The hyperfine ground state of a colour centre with 11 nuclei

A spin 3/2, S₁, has H = Σ A S₁·I (model values, MHz) with 1 × ²⁹Si (I = 1/2, A = 60), 1 × ¹³C (I = 1/2, A = 40), 2 × ¹³C (I = 1/2, A = 20), 2 × ¹³C (I = 1/2, A = 12), 2 × ¹³C (I = 1/2, A = 6) and 3 × ¹³C (I = 1/2, A = 1). Bound the lowest energy E₀.

Bounds are rounded outwards (lower ones down, upper ones up), term by term in the sums for δ. Errors come from the printed bounds.

E₀ is at least the sum of the minima of H's parts, and for spins a ≤ b a dot product lies between −a(b+1) and ab. Nucleus by nucleus, E₀ ≥ −60×(1/2)×(3/2 + 1) − 40×(1/2)×(3/2 + 1) − 2×20×(1/2)×(3/2 + 1) − 2×12×(1/2)×(3/2 + 1) − 2×6×(1/2)×(3/2 + 1) − 3×1×(1/2)×(3/2 + 1) = −223.75.

Call the groups' total spins S₂ to S₇. A star of bonds has no sign problem, so by Perron–Frobenius the ground state has each at its largest size, K = 1/2 for S₂, 1/2 for S₃, 2×1/2 = 1 for S₄, 2×1/2 = 1 for S₅, 2×1/2 = 1 for S₆ and 3×1/2 = 3/2 for S₇. Lieb–Mattis gives its total spin, S = |1/2 + 1/2 + 1 + 1 + 1 + 3/2 − 3/2| = 4. The collinear state gives E₀ ≤ −(3/2)×(60×1/2 + 40×1/2 + 20×1 + 12×1 + 6×1 + 1×3/2) = −134.25, and group by group E₀ ≥ −60×(1/2)×(3/2 + 1) − 40×(1/2)×(3/2 + 1) − 20×1×(3/2 + 1) − 12×1×(3/2 + 1) − 6×1×(3/2 + 1) − 1×(3/2)×(3/2 + 1) = −223.75.

Slice the couplings into nested layers, each with one coupling to a sum of spins S(…):
  20 S₁·S₂ ≥ −20×(1/2)×(3/2 + 1) = −25
  20 S₁·S(2,3) ≥ −20×1×(3/2 + 1) = −50
  8 S₁·S(2,3,4) ≥ −8×(3/2)×(2 + 1) = −36
  6 S₁·S(2,3,4,5) ≥ −6×(3/2)×(3 + 1) = −36
  5 S₁·S(2…6) ≥ −5×(3/2)×(4 + 1) = −37.5
  S₁·S(2…7) ≥ −1×(3/2)×(11/2 + 1) = −9.75
So E₀ ≥ −194.25.

Split S₁ into 3 spins 1/2, and minimize each alone. For spin 1/2 and A > 0 the ground state has every group up and the central spin down, mixed with single flip-flops. Its energy is −ΣAK/2 − δ, where the secular equation reads δ = Σ A²K/(2ΣAK + 2δ − A). Here 2ΣAK = 179 and A²K = 60²×1/2 = 1800, 40²×1/2 = 800, 20²×1 = 400, 12²×1 = 144, 6²×1 = 36, 1²×3/2 = 1.5. The right side falls with δ, so upper and lower bounds alternate, starting from half the largest A:
  δ ≤ 30 gives δ ≥ 1800/179 + 800/199 + 400/219 + 144/227 + 36/233 + 1.5/238 ≥ 10.05 + 4.02 + 1.82 + 0.63 + 0.15 + 0.006 = 16.676
  δ ≥ 16.676 gives δ ≤ 1800/152.352 + 800/172.352 + 400/192.352 + 144/200.352 + 36/206.352 + 1.5/211.352 ≤ 11.82 + 4.65 + 2.08 + 0.72 + 0.18 + 0.008 = 19.458
  δ ≤ 19.458 gives δ ≥ 1800/157.916 + 800/177.916 + 400/197.916 + 144/205.916 + 36/211.916 + 1.5/216.916 ≥ 11.398 + 4.496 + 2.021 + 0.699 + 0.169 + 0.006 = 18.789
  δ ≥ 18.789 gives δ ≤ 1800/156.578 + 800/176.578 + 400/196.578 + 144/204.578 + 36/210.578 + 1.5/215.578 ≤ 11.496 + 4.531 + 2.035 + 0.704 + 0.171 + 0.007 = 18.944
So E₀ ≥ −3×(179/4 + 18.944) = −191.082.

From above, couple spins of sizes a and b to c (a ⊗ b → c), step by step. In a coupled state Sᵢ acts as gᵢS(X) (projection theorem), with g = 1 at first. Joining X to Y adds the energy G times the product S(X)·S(Y), where G = Σ A gᵢgⱼ over the bonds between them:
  Align S(3,4,5) to 5/2: g = 1/5 for spin 1/2 and 2/5 for spin 1.
  Align S(6,7) to 5/2: g = 2/5 for spin 1 and 3/5 for spin 3/2.
  S₁ with S₂, 3/2 ⊗ 1/2 → 1: product (2 − 3.75 − 0.75)/2 = −1.25, G = 60, energy −75; g scales by (3.75 − 1.25)/2 = 5/4 and −1/4.
  S(1,2) with S(3,4,5), 1 ⊗ 5/2 → 3/2: product (3.75 − 2 − 8.75)/2 = −3.5, G = 40×(1/5)×(5/4) + 20×(2/5)×(5/4) + 12×(2/5)×(5/4) = 26, energy −91; g scales by (2 − 3.5)/3.75 = −2/5 and 7/5.
  S(1…5) with S(6,7), 3/2 ⊗ 5/2 → 4: product (20 − 3.75 − 8.75)/2 = 3.75, G = 6×(−1/2)×(2/5) + 1×(−1/2)×(3/5) = −1.5, energy −5.625.
So E₀ ≤ −75 − 91 − 5.625 = −171.625, with S = 4.

Diagonalizing 67 states certifies −180.91 ≤ E₀ ≤ −180.90 MHz. Measured from the upper end, and relative to the 46.65 that it gains below the collinear state, the errors are 92% for nuclei, 92% for groups, 29% for layers, 22% for δ and 20% for the coupled state. At total Sᶻ = 4, ⟨Sᶻ⟩ ≈ −0.918 for S₁, 0.290 for S₂, 0.336 for S₃, 0.860 for S₄, 0.946 for S₅, 0.986 for S₆ and 1.499 for S₇, which add up to it apart from rounding.